Cluster expansion of a lattice gas on the checkerboard lattice: how to share the energy among clusters

The infinite checkerboard lattice consists of the integer points (x, y) with x + y odd, with metric R² = x² + y². Only symmetries that also keep the grid of points with x and y both even count. Each site has an occupation n = 0 or 1, and H = Σ V nᵢnⱼ + Σ W nᵢnⱼnₖ + Σ Y nᵢnⱼnₖnₗ − Σ μ nᵢ, counting each pair once, with couplings labelled by symmetry class. W₁ acts on every image of the right triangle (−1,0), (1,0), (0,1) (2 per site). W₂ acts on every image of the right triangle (1,0), (0,1), (2,1) (2 per site). W₃ acts on every image of the straight row (0,−1), (1,0), (2,1) (2 per site). Y acts on every image of the square (1,0), (0,1), (2,1), (1,2) (1/2 per site).

class | R² | example | pairs per site
1 | 2 | (1,0) to (0,1) | 2
2 | 4 | (−1,0) to (1,0) | 1

Bound the ground-state energy per site, E₀, for (V₁, V₂, W₁, W₂, W₃, Y, μ) = (5, 3, 1, 2, 1, −1, 35), (4, 2, 1, 1, 1, −1, 18) and (4, 3, 1, −1, 1, −1, 24).

With spatial averages θ = ⟨n⟩, P = ⟨nᵢnⱼ⟩, T = ⟨nᵢnⱼnₖ⟩ and U = ⟨nᵢnⱼnₖnₗ⟩, the energy per site is E = 2V₁P₁ + V₂P₂ + 2W₁T₁ + 2W₂T₂ + 2W₃T₃ + (1/2)YU − μθ. If a cluster's energy ε averages to E over its symmetry images, then E₀ ≥ min ε. Equal shares divide each coefficient by the number of such terms in the cluster. Optimized shares, from a linear program, move weight between terms that are congruent under the lattice's symmetries. Consistent marginals also allow differences of congruent products that are not in H, which average to zero too. Every bound is checked exactly on all states. The clusters need not be nested, and a site's letter also stands for its value.

sites | cluster | terms in θ, P₁, P₂, T₁, T₂, T₃, U | states up to symmetry
8 | a (0,−1), b (−1,0), c (1,0), d (0,1), e (2,1), f (1,2), g (3,2), k (2,3) | 8, 10, 4, 8, 4, 4, 1 | 76
9 | a (1,−2), b (0,−1), c (2,−1), d (−1,0), e (1,0), f (3,0), g (0,1), k (2,1), l (1,2) | 9, 12, 4, 8, 8, 6, 2 | 168
12 | a (0,−1), b (2,−1), c (−1,0), d (1,0), e (3,0), f (0,1), g (2,1), k (−1,2), l (1,2), m (3,2), o (0,3), p (2,3) | 12, 16, 8, 16, 8, 8, 1 | 570

For (5, 3, 1, 2, 1, −1, 35), take vacancies only where y ≡ 0 mod 3 (6-site cell). Its moments (θ, P₁, P₂, T₁, T₂, T₃, U) are (2/3, 1/3, 1/2, 1/6, 1/6, 0, 0), so E₀ ≤ −35/2. The table gives a lowest state of each cluster under equal shares, and its lower bounds. Gaps, in brackets, are relative to the ordering energy (a uniformly random configuration’s energy minus this one’s), −425/32 + 35/2 = 135/32. Consistent marginals gain nothing over optimized shares on these clusters.

sites | lowest state | equal | optimized
8 | 11011011 | −81/4 (65%) | −71/4 (5.9%)
9 | 111101111 | −181/9 (62%) | −35/2
12 | 111011110111 | −127/6 (87%) | −35/2

So E₀ = −35/2. On 8 sites equal shares pick 11011011, which, averaged over the cluster's symmetries, gives ⟨cd⟩ = 0 but ⟨ab⟩ = 1, although these are congruent.

For (4, 2, 1, 1, 1, −1, 18), take particles only where x ≡ 0 mod 2 (2-site cell). Its moments are (1/2, 0, 1/2, 0, 0, 0, 0), so E₀ ≤ −8. Gaps, in brackets, are relative to the ordering energy, −185/32 + 8 = 71/32. Consistent marginals gain nothing over optimized shares on these clusters.

sites | lowest state | equal | optimized
8 | 11011011 | −44/5 (36%) | −8
9 | 100111001 | −9 (45%) | −8
12 | 111010010111 | −10 (90%) | −8

So E₀ = −8.

For (4, 3, 1, −1, 1, −1, 24), take vacancies only where y ≡ 1 mod 4 (4-site cell). Its moments are (3/4, 1/2, 1/2, 1/4, 1/2, 1/4, 1/2), so E₀ ≤ −51/4. Gaps, in brackets, are relative to the ordering energy, −289/32 + 51/4 = 119/32. Consistent marginals gain nothing over optimized shares on these clusters.

sites | lowest state | equal | optimized
8 | 11011011 | −64/5 (1.3%) | −51/4
9 | 100111111 | −53/4 (13%) | −51/4
12 | 111011110111 | −29/2 (47%) | −51/4

So E₀ = −51/4.

The linear programs for the two largest clusters took 0.08 s on 9 sites and 0.2 s on 12 sites.